Is there a gap in a qutrit chain with the moves 01 ↔ 10 ↔ 22, 11 ↔ 12 and 20 ↔ 21?

Each site of an infinite chain has the states |0⟩, |1⟩, |2⟩, and H = Σhᵢ, where hᵢ acts on 2 consecutive sites as P₁ + P₂ + P₃ + 2P₄, with orthogonal projectors on
P₁: 3|01⟩ − 2|10⟩ + 2|22⟩
P₂: 3|11⟩ + |12⟩
P₃: |20⟩ − 2|21⟩
P₄: |02⟩
Bound Δ, the infimum of the positive spectrum over all finite defects and domain walls between zero-energy states.

All bounds are rounded outwards (lower ones down, upper ones up). The percentage width comes from the printed bounds, as does the percentage after “at least”, which is rounded down.

Up to period 3, the repeating pattern on which no term acts is 0.

Upper bounds. H maps a finite defect in such patterns only to other shapes and positions of it, and any positive level among these is at least Δ (z is the Bloch phase per step, tried at ±1). A search of hundreds of defects for low levels gave this example:
- …000 1 000… reaches more than 1000 shapes. Keeping 3, 10, 40, 200, 1000 of them, always adding the narrowest neighbour (widths up to 3, 3, 4, 6, 7), and minimizing ⟨H²⟩/⟨H⟩, which ignores zero modes, gives Δ ≤ 0.05315, 0.05302, 0.052889, 0.052884, 0.052884, the last at z = 1.

On 3 sites, h₁+h₂ splits the strings on which it acts into connected classes:
the 23 strings connected to 001: eigenvalues 0 (×3), 0.00588, 0.0216, 0.0633, 0.435, …
002: 2
020 021: [[11,−2], [−2,14]]/5, eigenvalues 2, 3

Lower bounds. Let εₘ be the least nonzero level of m consecutive terms with open ends. Terms more than 1 apart commute, so their products are ≥ 0, and ‖h‖ ≤ 2. Squaring the block and adding its translates, as Knabe did, then gives Δ ≥ (mεₘ − 2)/(m − 1), which no length below makes positive. More flexibly, a semidefinite program makes Σᵢⱼhᵢhⱼ/(m − |i − j|) − γΣhᵢ/m + Y⊗1 − 1⊗Y ≥ 0 on the block, where Y acts on the excited states of m − 1 terms, within each class of strings that they connect. Over all translates Y cancels and only distant products are missing, so H² ≥ γH and Δ ≥ γ.
m | largest matrix | εₘ ≥ | in the class of | unknowns in Y | γ | seconds
2 | 23 | 0.00587 | 001 | 4 | fails (≈ −0.99) | 0.02
3 | 77 | 0.00210 | 0001 | 214 | fails (≈ −0.066) | 0.07
4 | 239 | 0.00267 | 00001 | 2930 | 0.052850 | 8

What mattered at m = 4. Each version of that inequality is limited by a worst block state (uncertified), whose products at distance 0, 1, … add up to about the best γ, in units of its energy. With Y = 0 it has 21, 46, 29, 4% of its energy on successive terms, whereas Y forces equal shares.
version | % of its energy in the leading parts of h | products by distance | γ
Y = 0 | P₂: 38, P₁: 31, P₃: 30, P₄: 1 | 1.011, −1.386, 0.081, 0.004 | none
no products beyond distance 1 | P₁: 40, P₂: 27, P₃: 25, P₄: 8 | 1.083, −1.122 | none
full | P₁: 90, P₄: 10, P₃: <1 | 1.0980, −1.0664, 0.0208, 0.0004 | 0.052850

So 0.052850 ≤ Δ ≤ 0.052884, a width of 0.064% of the upper bound. The level ε₄ ≤ 0.00268, with 26, 46, 22, 6% of its energy on successive terms, lies at least 94% below Δ: the ends put it inside the bulk gap.